Seven quantum particles joined as a network of 13 bonds: bounds from springs

Seven distinguishable particles of mass 1 move in the two-dimensional continuum at zero total momentum. They are bonded along 17, 24, 25, 26, 27, 34, 35, 36, 37, 46, 47, 56, 57, and H = Σpᵢ²/2mᵢ + Σ_bonds v(r), with ħ = 1. Bound the ground-state energy E for v = −1/r and v = r.

Bounds are rounded outwards (lower ones down, upper ones up), and the constants in their formulas in the safe direction. Percentages come from the printed numbers.

If the kinetic energy is at least Σap², with each p conjugate to its bond, then E is at least the sum of the lowest levels e(a) of ap² + v. The naive split divides each particle's 1/2m equally among its bonds. Any springs kr²/2 on the bonds give a split that wastes nothing: if their ground state has ⟨r²⟩ = D on a bond, then a = kD²/2 and p = Σₗ⟨rₗ·r⟩pₗ/⟨r²⟩ (optimized Hall–Post). In the tables D, a and e are rounded down in turn, and sums count each bond of a row. For k = 1 the normal modes' z = ω² solve (z − 4)²(z − 6)(z³ − 12z² + 40z − 28) = 0, and are 0.949, 4, 4, 4.52, 6, 6.53, so Σω = ΣD ≈ 12.11.
bonds | naive a | D | a
17 | 1/2 + 1/10 = 3/5 | 1.286774 | 0.827893
24, 25, 34, 35 | 1/8 + 1/8 = 1/4 | 0.908248 | 0.412457
26, 36, 46, 56 | 1/8 + 1/8 = 1/4 | 0.907920 | 0.412159
27, 37, 47, 57 | 1/8 + 1/10 = 9/40 | 0.888397 | 0.394624

For v = −1/r, scaling gives e(a) = −1/a. The best springs obey k ∝ 1/D^(3/2), solved by iteration (0.06 s) and rounded.
bond | naive e | e at k = 1 | tuned k | D | a | e
17 | −1.667 | −1.208 | 0.18 | 2.8329 | 0.7222 | −1.385
24 (×4) | −4.000 | −2.425 | 0.99 | 0.9128 | 0.4124 | −2.425
26 (×4) | −4.000 | −2.427 | 0.98 | 0.9155 | 0.4106 | −2.436
27 (×4) | −4.445 | −2.535 | 1 | 0.9043 | 0.4088 | −2.447
Summing over bonds gives E ≥ −51.447 (naive), −30.756 (k = 1) and −30.617 (tuned k). Parabolas α + 1.82 kr²/2 that touch v lie above it, so envelope theory gives Σα + Σω ≤ −22.937 + 11.332 × √1.82, and E ≤ −7.649. A Gaussian with variances sD has ⟨H⟩ ≤ 2.8328/s − 16.502/√s, so E ≤ −24.032 at s = 0.118. Write it as exp(−ρ²/4s). Any function of this hyperradius ρ sees at most −0.94427∇² − 53.502/ρ in 12 dimensions, the operator that reproduces those terms, so E ≤ −25.052.
Thus −30.617 ≤ E ≤ −25.052. Relative to the best upper bound, the three splits fall short by 105%, 23% and 22%, and the envelope misses by 69%. Tuning the springs closes 2% of the gap left at k = 1.

For v = r, scaling gives e(a) ≥ 1.73721 a^(1/3). The best springs obey k ∝ 1/√D, solved by iteration (0.06 s) and rounded.
bond | naive e | e at k = 1 | tuned k | D | a | e
17 | 1.465 | 1.63121 | 0.79 | 1.434173 | 0.812456 | 1.62100
24 (×4) | 1.094 | 1.29313 | 0.99 | 0.911845 | 0.411573 | 1.29221
26 (×4) | 1.094 | 1.29282 | 0.99 | 0.912110 | 0.411812 | 1.29246
27 (×4) | 1.056 | 1.27422 | 1 | 0.892592 | 0.398360 | 1.27823
Summing over bonds gives E ≥ 14.441 (naive), 17.07189 (k = 1) and 17.07260 (tuned k). Parabolas α + 1.08 kr²/2 that touch v lie above it, so envelope theory gives Σα + Σω ≤ 6.179 + 11.927 × √1.08, and E ≤ 18.574. A Gaussian with variances sD has ⟨H⟩ ≤ 2.9816/s + 15.813 √s, so E ≤ 17.137 at s = 0.522. Functions of its hyperradius see at most −0.99387∇² + 4.6609 ρ in 12 dimensions, so E ≤ 17.122.
Thus 17.07260 ≤ E ≤ 17.122. Relative to the best upper bound, the three splits fall short by 16%, 0.29% and 0.29%, and the envelope misses by 8.5%. Tuning the springs closes 1% of the gap left at k = 1.